A massless particle in the sech well in two dimensions: local-energy bounds for a nonlocal operator

In the continuum in two dimensions (ħ = c = 1), H = |p| + V(r), where |p| = √(−∇²) and V = −8 sech(r). Bound the lowest level E for m = 0, |m| = 1 and |m| = 3. Gaps are relative to the binding energy.

Bounds are rounded outwards (lower ones down, upper ones up). Gaps come from the printed numbers.

Dividing out r^|m| turns each sector into the radial problem in D = 2 + 2|m| dimensions. The kernel of |p| is negative off the diagonal, so Barta's inequality survives: E ≥ inf L, with L = V + (|p|ψ)/ψ, for any positive ψ. Take ψ = z^h Q(z), with z = a²/(a² + r²), h = (D + 1)/2 and a polynomial Q. Since z^h is the Poisson kernel, |p| acts on it by a derivative in a, and further derivatives give |p|z^(h+j) = z^h Tⱼ(z)/a, with T₀ = 2hz − 1 and Tⱼ₊₁ = Tⱼ + [Tⱼ/2 − (1 − z)(hTⱼ + zTⱼ′)]/(h + j). For each number of terms, a is chosen anew and linear programs choose Q, which is rounded to integers, and interval arithmetic proves each infimum. The tables show L at a few radii, the Ritz upper bound from the same functions, and the gap between the two bounds.

For m = 0, D = 2, and the recursion starts with T₀ = −1 + 3z, T₁ = −1/3 − 2z + 5z², T₂ = −1/5 − 3z/5 − 3z² + 7z³ and T₃ = −1/7 − 12z/35 − 6z²/7 − 4z³ + 9z⁴.
- a = 0.8 and Q = 1 give L = V + (−5 + 15z)/4 ≥ −5.66, tightest at r ≈ 0.45. This ψ has ⟨|p|⟩ = 5/4 and ⟨V⟩ ≈ −6.5570.
- a = 1 and Q = 1 + 9z give L = V + (−4 − 15z + 45z²)/Q ≥ −5.535, tightest at r ≈ 0.53.
- a = 1.2 and Q = 1 + 2z + 20z² give L = V + (−85 − 195z − 750z² + 2100z³)/(18Q) ≥ −5.473, tightest at r ≈ 0.55.
- a = 1.2 and Q = 15 − 55z + 218z² − 58z³ give L = V + (−3358 + 4629z − 92325z² + 184590z³ − 54810z⁴)/(126Q) ≥ −5.4415, tightest at r ≈ 0.46.
- a = 1.5 and Q = 47 + 12z + 686z² − 291z³ + 1452z⁴ + 285z⁵ give L ≥ −5.43793, tightest at r ≈ 0.37 and 0.96.
terms | L(0.08) | L(0.25) | L(0.5) | L(1) | L(2.5) | lower | upper | gap | lower bound's time
1 | −5.51 | −5.59 | −5.65 | −4.97 | −2.21 | −5.66 | −5.307 | 6.5% | 10 ms
2 | −5.407 | −5.460 | −5.534 | −5.230 | −3.630 | −5.535 | −5.4361 | 1.8% | 0.2 s
3 | −5.418 | −5.439 | −5.471 | −5.365 | −4.892 | −5.473 | −5.4376 | 0.65% | 0.2 s
4 | −5.4389 | −5.4402 | −5.4414 | −5.4383 | −4.345 | −5.4415 | −5.43781 | 0.068% | 0.2 s
6 | −5.437849 | −5.437904 | −5.437905 | −5.437910 | −5.43162 | −5.43793 | −5.4378536 | 0.0014% | 0.4 s
With up to eight terms Ritz reaches −5.4378536, which leaves a gap of 0.0014% of the binding energy, itself about 5.44.

For |m| = 1, D = 4, and the recursion starts with T₀ = −1 + 5z, T₁ = −1/5 − 2z + 7z², T₂ = −3/35 − 3z/7 − 3z² + 9z³ and T₃ = −1/21 − 4z/21 − 2z²/3 − 4z³ + 11z⁴.
- a = 1 and Q = 1 give L = V + (−1 + 5z) ≥ −4.1, tightest at r ≈ 0.47. This ψ has ⟨|p|⟩ = 2 and ⟨V⟩ ≈ −5.7001.
- a = 0.8 and Q = 11 − 5z give L = V + (−50 + 325z − 175z²)/(4Q) ≥ −3.99, tightest at r ≈ 0.67.
- a = 1 and Q = 1 + 16z − 8z² give L = V + (−123 − 825z + 4760z² − 2520z³)/(35Q) ≥ −3.899, tightest at r ≈ 0 and 0.63.
- a = 1.2 and Q = 1 − 2z + 39z² − 17z³ give L = V + (−329 − 470z − 12565z² + 43995z³ − 19635z⁴)/(126Q) ≥ −3.8444, tightest at r ≈ 0 and 0.81.
- a = 1.5 and Q = 49 + 22z + 1131z² − 237z³ + 3465z⁴ − 489z⁵ give L ≥ −3.8388, tightest at r ≈ 0.52 and 1.1.
terms | L(0.12) | L(0.4) | L(0.8) | L(1.5) | L(4) | lower | upper | gap | lower bound's time
1 | −4.01 | −4.09 | −3.93 | −2.86 | −1.00 | −4.1 | −3.700 | 10% | 10 ms
2 | −3.83 | −3.90 | −3.96 | −3.06 | −1.17 | −3.99 | −3.803 | 4.9% | 0.2 s
3 | −3.893 | −3.884 | −3.880 | −3.399 | −2.616 | −3.899 | −3.8382 | 1.6% | 0.2 s
4 | −3.8426 | −3.8366 | −3.8444 | −3.8119 | −3.418 | −3.8444 | −3.83874 | 0.15% | 0.3 s
6 | −3.838683 | −3.838764 | −3.838764 | −3.838611 | −3.706 | −3.8388 | −3.8387510 | 0.0013% | 0.4 s
With up to eight terms Ritz reaches −3.8387510, which leaves a gap of 0.0013% of the binding energy, itself about 3.84.

For |m| = 3, D = 8, and the recursion starts with T₀ = −1 + 9z, T₁ = −1/9 − 2z + 11z² and T₂ = −1/33 − 3z/11 − 3z² + 13z³.
- a = 1.2 and Q = 1 give L = V + (−5 + 45z)/6 ≥ −1.63, tightest at r ≈ 0.81. This ψ has ⟨|p|⟩ = 10/3 and ⟨V⟩ ≈ −4.8077.
- a = 1 and Q = 8 − 5z give L = V + (−67 + 738z − 495z²)/(9Q) ≥ −1.589, tightest at r ≈ 1.1.
- a = 1.5 and Q = 7 − 20z + 101z² give L = V + (−1552 + 14940z − 103554z² + 259974z³)/(297Q) ≥ −1.5059, tightest at r ≈ 0.59 and 1.4.
terms | L(0.2) | L(0.6) | L(1.2) | L(2.5) | L(6) | lower | upper | gap | lower bound's time
1 | −1.38 | −1.58 | −1.50 | −0.73 | −0.58 | −1.63 | −1.474 | 10% | 10 ms
2 | −1.405 | −1.402 | −1.574 | −0.919 | −0.710 | −1.589 | −1.4973 | 6.1% | 0.2 s
3 | −1.5037 | −1.5059 | −1.5052 | −1.317 | −0.573 | −1.5059 | −1.50346 | 0.16% | 0.2 s
With up to eight terms Ritz reaches −1.50348, which leaves a gap of 0.16% of the binding energy, itself about 1.51.

The step from m = 0 to |m| = 1 is between 1.59905 and 1.59918.